Inner projections for two fermions on a ring, with Lorentzian repulsion

Two spin-polarized fermions on a ring have H = ½(p₁² + p₂²) + V, with V = 5/(0.25 + r²) along the chord r, for unit radius. E is the second level with total angular momentum 0.

Bounds are rounded outwards (lower ones down, upper ones up). Gaps come from the printed numbers.

Write the state as f(r) times the free state with momenta −1 and 1. On f, H = 1 + K + V, and means ⟨…⟩ have the weight r²(4 − r²)^(1/2) on [0, 2]. Here Krᵏ = ¼k(k + 4) rᵏ − k(k + 1) rᵏ⁻², so Kr² = −6 + 3r² and Kr³ = −12r + (21/4)r³. Its levels are 0, 3, 8, 15, … ⟨Krᵏ⟩ = 0 and ⟨r⟩ = μ = (64/15)/π ≈ 1.358122 give ⟨r²⟩ = 2, ⟨r³⟩ = (16/7)μ, ⟨r⁴⟩ = 5, ⟨r⁵⟩ = (128/21)μ, ⟨r⁶⟩ = 14, ⟨r⁷⟩ = (4096/231)μ and ⟨r⁸⟩ = 42.

Schwarz's inequality gives V ≥ |g⟩⟨g|/⟨g²/V⟩ for any g. Choosing g = (K − ε)f makes this weaker repulsion solvable: it lifts as many of K's levels above ε as the quadratic form G = ⟨fg⟩ + ⟨g²/V⟩ has negative directions. Try f = 1 − (1/2)r², with Kf = 3 − (3/2)r² and 1/V = (0.25 + r²)/5:
⟨f²⟩ = ⟨1 − r² + (1/4)r⁴⟩ = 1 − 2 + 5/4 = 1/4
⟨(0.25 + r²)f²⟩ = ⟨1/4 + (3/4)r² − (15/16)r⁴ + (1/4)r⁶⟩ = 1/4 + 3/2 − 75/16 + 7/2 = 9/16.
So G = (9/80)(ε − 3)² − (1/4)(ε − 3), negative from 3.000 to 5.222. Hence E − 1 ≥ 5.222.

At ε = 6.583, one of two levels must be lifted:
f = 1 + 3.66r² − 2.5r³
g = −28.543 + 30r − 13.11378r² + 3.3325r³
⟨fg⟩ ≈ −9.51331
⟨g²/V⟩ ≈ 9.51089.
G ≈ −0.00242 < 0, so E − 1 ≥ 6.583. Bazley's projection on 2, 3, 4, 8 and 16 of K's eigenfunctions gives 6.209, 6.562, 6.5842, 6.589123 and 6.589156294.

Building f from the first n of 1, r², r³, …, with Rayleigh–Ritz in the same, encloses E − 1. Gaps are relative to V's shift of this level, about 3.59.
n | lower | upper | gap | time
3 | 6.5839 | 6.5914 | 0.21% | 10 ms
4 | 6.589105 | 6.589169 | 0.0018% | 20 ms
6 | 6.589139 | 6.589159 | 0.00056% | 20 ms
8 | 6.58915574 | 6.58915634 | 1.7×10⁻⁵% | 40 ms
12 | 6.5891563000 | 6.5891563018 | 5.0×10⁻⁸% | 70 ms
So 7.5891563000 ≤ E ≤ 7.5891563018.